The order of the levels of a sum of two powers

In the continuum in three dimensions, H = −∇² + V(r) (ħ = 1, mass ½), with V(r) = r³ + 4√r. A level's label starts with its number of radial nodes plus one. In what order do the lowest levels come, and how short a proof does each step have?

Bounds are rounded outwards (lower ones down, upper ones up), and each staircase's heights away from the curve that it bounds, sometimes with an extra margin. Gaps between levels come from the printed numbers.

At a fixed energy ε, the reduced radial function obeys w″ = Qw, with Q = ℓ(ℓ + 1)/r² + (V − ε). By Sturm's theorem its zeros count the sector's levels below ε, and raising Q can only remove zeros. So a staircase above Q can prove that one level is below ε, and a staircase below Q that the next is above. The table lists consecutive levels from a validated integration, with the running number of states, not counting spin. It then gives the uncertified kinetic energy, the gap to the next level, between the middles of their intervals and relative to the lower one's kinetic energy, a separating ε, and the fewest steps found for the two staircases, with at most 60 each and round radii.

level | E between | states | ⟨T⟩ | gap | ε | steps
1s | 7.198 and 7.199 | 1 | 2.49 | 133% | 9 | 4 + 3
1p | 10.521 and 10.522 | 4 | 4.18 | 80% | 12 | 9 + 3
1d | 13.8647 and 13.8648 | 9 | 5.99 | 0.51% | – | none found
2s | 13.8955 and 13.8956 | 10 | 6.17 | 55% | 16 | 6 + 5
1f | 17.282 and 17.283 | 17 | 7.89 | 2.5% | – | none found
2p | 17.479 and 17.480 | 20 | 8.15 | 41% | 19 | 15 + 3
1g | 20.784 and 20.785 | 29 | 9.87 | 3.2% | – | none found
2d | 21.1002 and 21.1003 | 34 | 10.2 | 0.41% | – | none found
3s | 21.1422 and 21.1423 | 35 | 10.3 | – | – | –

Three of these pairs of staircases are written out below. On a step of height ±k², let a be k times its length. Then y = w′/w becomes k(y + k tanh a)/(k + y tanh a) for +k², and k(y − k tan a)/(k + y tan a) for −k². w starts at zero, and the last step adds a zero if it's entered with y < −k. A wall is an infinitely high step, which starts w at zero or ends the count. Each row gives the radius where a step ends, its height (proved in interval arithmetic), a, the new y and the zeros so far. The proof itself uses unrounded a and y.

For 1p < 12, Q = 2/r² − 12 + 4√r + r³, and a staircase above Q must give at least one zero:
r | height | a | y | zeros
0.265 | wall | – | ∞ | 0
0.49 | 18.56 | 0.9693 | 5.756 | 0
0.72 | −0.75 | 0.1992 | 2.383 | 0
1.25 | −4.29 | 1.098 | −0.5121 | 0
1.45 | −3.18 | 0.3567 | −1.317 | 0
1.65 | −1.63 | 0.2553 | −2.259 | 0
1.95 | 1.53 | 0.3711 | −5.176 | 0
2.6 | 12.33 | 2.282 | 3.915 | 1
∞ | wall | – | – | 1

For 1d > 12, Q = 6/r² − 12 + 4√r + r³, and a staircase below Q must give no zeros:
r | height | a | y | zeros
0.69 | 4.25 | 1.422 | 2.316 | 0
1.85 | −1.74 | 1.530 | −0.6818 | 0
∞ | 1.52 | – | k ≈ 1.233 | 0

For 2s < 16, Q = −16 + 4√r + r³, and a staircase above Q must give at least two zeros:
r | height | a | y | zeros
0.7 | −12.3 | 2.455 | −4.279 | 0
1.45 | −8.1 | 2.135 | 0.06604 | 1
1.7 | −5.8 | 0.6021 | −1.560 | 1
2 | −2.3 | 0.4550 | −4.631 | 1
2.7 | 10.3 | 2.247 | 3.631 | 2
∞ | wall | – | – | 2

For 1f > 16, Q = 12/r² − 16 + 4√r + r³, and a staircase below Q must give no zeros:
r | height | a | y | zeros
0.78 | 7.73 | 2.169 | 2.854 | 0
1.05 | 0.14 | 0.1010 | 1.636 | 0
1.9 | −2.43 | 1.325 | −0.8835 | 0
2.25 | −0.31 | 0.1949 | −1.446 | 0
∞ | 3.76 | – | k ≈ 1.939 | 0

For 2p < 19, Q = 2/r² − 19 + 4√r + r³, and a staircase above Q must give at least two zeros:
r | height | a | y | zeros
0.14 | wall | – | ∞ | 0
0.255 | 84.6 | 1.058 | 11.72 | 0
0.36 | 13.8 | 0.3901 | 6.032 | 0
0.46 | −1.1 | 0.1049 | 3.688 | 0
0.58 | −6.7 | 0.3106 | 1.961 | 0
0.71 | −9.8 | 0.4070 | 0.4814 | 0
1.2 | −11.3 | 1.647 | −50.95 | 0
1.65 | −8.6 | 1.320 | 0.9350 | 1
1.8 | −7.1 | 0.3997 | −0.1660 | 1
1.95 | −5.4 | 0.3486 | −1.037 | 1
2.1 | −3.4 | 0.2766 | −1.858 | 1
2.25 | −1.2 | 0.1643 | −2.837 | 1
2.5 | 3.3 | 0.4541 | −6.146 | 1
3.1 | 18.1 | 2.553 | 4.548 | 2
∞ | wall | – | – | 2

For 1g > 19, Q = 20/r² − 19 + 4√r + r³, and a staircase below Q must give no zeros:
r | height | a | y | zeros
1.05 | 4.39 | 2.200 | 2.147 | 0
2.25 | −2.04 | 1.714 | −1.278 | 0
∞ | 2.34 | – | k ≈ 1.530 | 0